Ground-state conditions on ⟨X⟩ for the transverse-field Ising ferromagnet on a four-coordinated hexagonal net, h = 2.5

Spins 1/2 with Pauli matrices X, Y, Z sit on an infinite four-coordinated hexagonal net. Its 3D cell has six sites (A1 to A6), and A2(1,1,1) is A2 shifted by (1,1,1) cells. Each cell's twelve bonds are equivalent, with J = −1: A1–A2, A1–A2(1,1,1), A1–A3, A1–A3(0,1,1), A2–A6, A2–A6(−1,0,−1), A3–A4, A3–A4(1,0,−1), A4–A5, A4–A5(−1,−1,1), A5–A6, A5–A6(0,1,−1).
H = Σ J ZᵢZⱼ − h Σ Xᵢ counts each bond once, with h = 2.5. Bound x, the mean of ⟨X⟩ over the sites, from both sides, for every periodic state that has the least energy per site, e.

Bounds and ranges are rounded outwards (lower ends down, upper ends up). Widths and percentages come from the printed numbers.

Let z be the mean of ⟨ZZ⟩ over the bonds and x that of ⟨X⟩ over the sites. Then e = −2z − 2.5 x. A ground state is stationary, ⟨[H, O]⟩ = 0 for any local O. It is also stable, ⟨P†[H, P]⟩ ≥ 0, as no local operator P can lower its energy (Bratteli–Kishimoto–Robinson). Both conditions are linear in the state, so they survive averaging over symmetries.

Call A1 site 0 and its neighbours A2, A3, A3(0,1,1), A2(1,1,1) sites 1 to 4. Then
  [H, Z₀]/2i = 2.5 Y₀
  [H, Y₀]/2i = −2.5 Z₀ + X₀Z₁ + X₀Z₂ + X₀Z₃ + X₀Z₄
For P = aZ₀ + ibY₀, stability reads a²(2.5 x) + 2ab(2.5) + b²(2.5 x + 4z) ≥ 0 for all real a and b. So x > 0 and, since |⟨ZZ⟩| ≤ 1, the determinant gives 2.5 x² + 4x ≥ 2.5. That alone proves x ≥ 0.480.
Stationarity of Y₀Z₁, with equivalent strings merged, is
  x + 2.5 ⟨Y₀Y₁⟩ − 2.5 z + ⟨X₀Z₁Z₂⟩ + ⟨X₀Z₁Z₃⟩ + ⟨X₀Z₁Z₄⟩ = 0.

Any state bounds e from above. These repeat a unit along the given cell vectors, perhaps with commuting or disjoint gates on top, so that interval arithmetic can evaluate them on the infinite lattice.
optimized unit | repeated by | e ≤
six unentangled spins | (1,0,0) (0,1,0) (0,0,1) | −2.7812
six spins with 12 commuting gates exp(−iθSᶻSᶻ), one a bond, in local axes | (1,0,0) (0,1,0) (0,0,1) | −2.8071
one 12-site cluster | (1,2,0) (1,0,0) (0,0,1) | −2.7947
one 16-site and one 8-site cluster joined by six 4-site gates | (2,0,0) (0,2,0) (0,0,1) | −2.8048

The matrix ⟨P†Q⟩ over any list of operators is positive semidefinite in every state. A ground state averaged over symmetries keeps its energy, so entries can be equated under translations and 24 point operations, and many vanish or coincide by spin symmetries and time reversal. Optimizing over the remaining entries, or moments, is a semidefinite program, whose dual certificate is verified in interval arithmetic. The list is centred on A1, with 1 included, and reach is the sum of an operator's sites' distances from the centre, in bonds. This positivity uses X, Y, Z to reach 2 (51); H's own bond strings to reach 3 (16); other Pauli strings on bonds to reach 1 (32); products of spins two steps apart to reach 2 (162). Stability uses X, Y, Z to reach 2 (51); bond strings to reach 1 (36). The equations come from those short products O of two listed operators whose commutator needs no new moment. Each row minimizes and maximizes x, and also e where no trial energy is assumed.
row | constraints | moments | equations | x | width, of the possible 2 | e | seconds for x
1 | positivity, and e at most the unentangled state's | 814 | 0 | 0.522 to 0.870 | 17% | ≥ −2.8295 | 2
2 | positivity, and e at most the best trial state's | 814 | 0 | 0.578 to 0.817 | 12% | ≥ −2.8295 | 2
3 | positivity and stationarity, with no trial state | 814 | 13 | −0.931 to 0.931 | 93% | −2.8290 to 2.8290 | 1
4 | row 3, and stability for P on one site | 814 | 13 | 0.617 to 0.931 | 16% | −2.8290 to −2.5130 | 2
5 | row 3, and stability for sums of one-site operators | 927 | 45 | 0.633 to 0.923 | 15% | −2.8269 to −2.6319 | 3
6 | row 5, with bond strings in those sums | 1125 | 99 | 0.666 to 0.921 | 13% | −2.8260 to −2.6921 | 4
7 | row 6 without stationarity | 1125 | 0 | 0.663 to 0.925 | 13% | −2.8284 to −2.6880 | 4
8 | row 6, and e at most the best trial state's | 1125 | 99 | 0.666 to 0.752 | 4.3% | ≥ −2.8260 | 3
9 | row 8 with longer lists | 3205 | 109 | 0.669 to 0.713 | 2.2% | ≥ −2.8170 | 51

Row 9 takes X, Y, Z to reach 3 (153); three-spin products to reach 2 (162) for positivity. The trial energy alone (row 2) leaves a window of 0.239, stability and stationarity alone (row 6) leave 0.255, and together (row 8) they leave 0.086. With no wavefunction at all, the conditions prove e ≤ −2.6921, which is weaker than even the unentangled state.

The rows' certificates aren't printed. Row 9 gives the best lower bound on e, and a trial state the best upper one. So −2.8170 ≤ e ≤ −2.8071, which is 0.0259 to 0.0358 below the unentangled state's −2.7812. Quantum Monte Carlo on 1728 sites at temperature 1/10 gives an uncertified −2.8098 ± 0.0007.
The result is 0.669 ≤ x ≤ 0.713, from row 9. The unentangled state has 0.625, which is ruled out, and the best trial state has 0.667, which is ruled out. Row 8 also bounds other symmetry-averaged means:
mean | proved range
z | 0.463 to 0.575
ZZ on A1–A4 (2 steps apart) | 0.397 to 0.546
ZZ on A1–A4(1,0,−1) (2 steps apart) | 0.397 to 0.546
ZZ on A1–A5 (3 steps apart) | 0.364 to 0.555
ZZ on A1–A2(1,0,0) (3 steps apart) | 0.365 to 0.555
ZZ on A1–A4(1,0,0) (4 steps apart) | 0.307 to 0.566

At other fields, row 6 needs no trial state to give:
h | x | e | width of e's range, relative to its lower end
1 | 0.252 to 0.763 | −2.1261 to −1.3055 | 39%
1.5 | 0.384 to 0.834 | −2.2871 to −1.7664 | 23%
2 | 0.521 to 0.886 | −2.5189 to −2.2264 | 12%
3 | 0.811 to 0.944 | −3.2103 to −3.1644 | 1.4%
3.5 | 0.918 to 0.958 | −3.6576 to −3.6427 | 0.41%
4.5 | 0.970 to 0.975 | −4.6150 to −4.6120 | 0.065%